Barta's bound for the Heisenberg model on a 10-site fragment of the square lattice

For 10 spins 1/2, H = Σ Sᵢ·Sⱼ over 12 bonds: 1–2, 2–3, 2–6, 3–4, 3–7, 4–5, 4–8, 5–9, 6–7, 7–8, 8–9, 9–10. Bound the lowest energy E with total Sᶻ = 1, and the step from E to the lowest energy with Sᶻ = 2.

Bounds are rounded outwards (lower ones down, upper ones up) unless marked “about”. Errors and the step's range come from the printed bounds.

Rotating the sublattice {2,4,7,9} by π about z (Marshall) makes every exchange element −1/2, so E ≥ min Hψ/ψ for any ψ > 0 on the 210 configurations with 4 spins down. By Lieb–Mattis the ground state has spin (6 − 4)/2 = 1, so E is its energy. If a counts antiparallel bonds, ψ = 1 has Hψ/ψ = 3 − a. As a is at most 12 and averages 12×2×4×6/(10×9) = 32/5, −9 ≤ E ≤ −3.400.

Take ψ = tᵃ with t = 1.33. Exchanging an antiparallel bond's spins adds −½t^(the change in a) to the diagonal energy. The worst configuration at each a:
a | configurations | down spins of the worst | Hψ/ψ
12 | 1 | {2,4,7,9} | −3 − ½(2t⁻² + 4t⁻³ + 6t⁻⁴) ≥ −5.375
10 | 3 | {1,4,7,9} | −2 − ½(t² + t⁻¹ + 3t⁻² + 2t⁻³ + 3t⁻⁴) ≥ −5.013
9 | 16 | {2,4,6,9} | −1.5 − ½(t³ + 2 + 4t⁻² + 2t⁻³) ≥ −5.233
8 | 27 | {2,3,4,9} | −1 − ½(t⁴ + t + 2 + t⁻¹ + 2t⁻² + t⁻³) ≥ −5.384
7 | 48 | {2,3,5,9} | −0.5 − ½(2t² + 2t + 3) ≥ −5.099
6 | 57 | {1,7,8,9} | −½(t⁴ + 2t² + 2t + 1) ≥ −5.164
5 | 40 | {2,3,4,5} | 0.5 − ½(2t⁴ + t³ + t + 1) ≥ −4.971
4 | 10 | {3,4,7,8} | 1 − ½(2t⁴ + 2t³) ≥ −4.482
3 | 8 | {2,3,6,7} | 1.5 − ½(2t⁴ + t²) ≥ −2.514
So E ≥ −5.384. Raising t worsens the row a = 8, and lowering it a = 12. Numerically, those values of a hold 19% and 31% of the true state's weight.

For comparison, H is the sum of the stars of 3 bonds around {2,4,7,9}, with the minima −(3 + 2)/4, so E ≥ −4×1.25 = −5.

The eigenvector certifies −4.76629 ≤ E ≤ −4.76628. Barta's and Rayleigh's bounds, each optimized, with parameters counted after symmetry and errors relative to that upper end:
  tᵃ (1 parameter): −5.380 (13%) and −4.454 (6.6%)
  a factor per bond and site (10 parameters): −4.964 (4.1%) and −4.650 (2.4%)
  + pairs at distance 2 (18 parameters): −4.897 (2.7%) and −4.737 (0.61%)
  + all pairs (24 parameters): −4.866 (2.1%) and −4.753 (0.28%)
Rayleigh's best t is about 1.515, and at its unrounded value Barta's bound is about −7.8.

With 3 spins down, such functions give [−3.719, −3.6422]. So by them alone the step lies between −3.719 + 4.753 = 1.034 and −3.6422 + 4.866 = 1.2238. That sector's eigenvector certifies [−3.64474, −3.64473], and the two eigenvectors narrow the difference to [1.12154, 1.12156].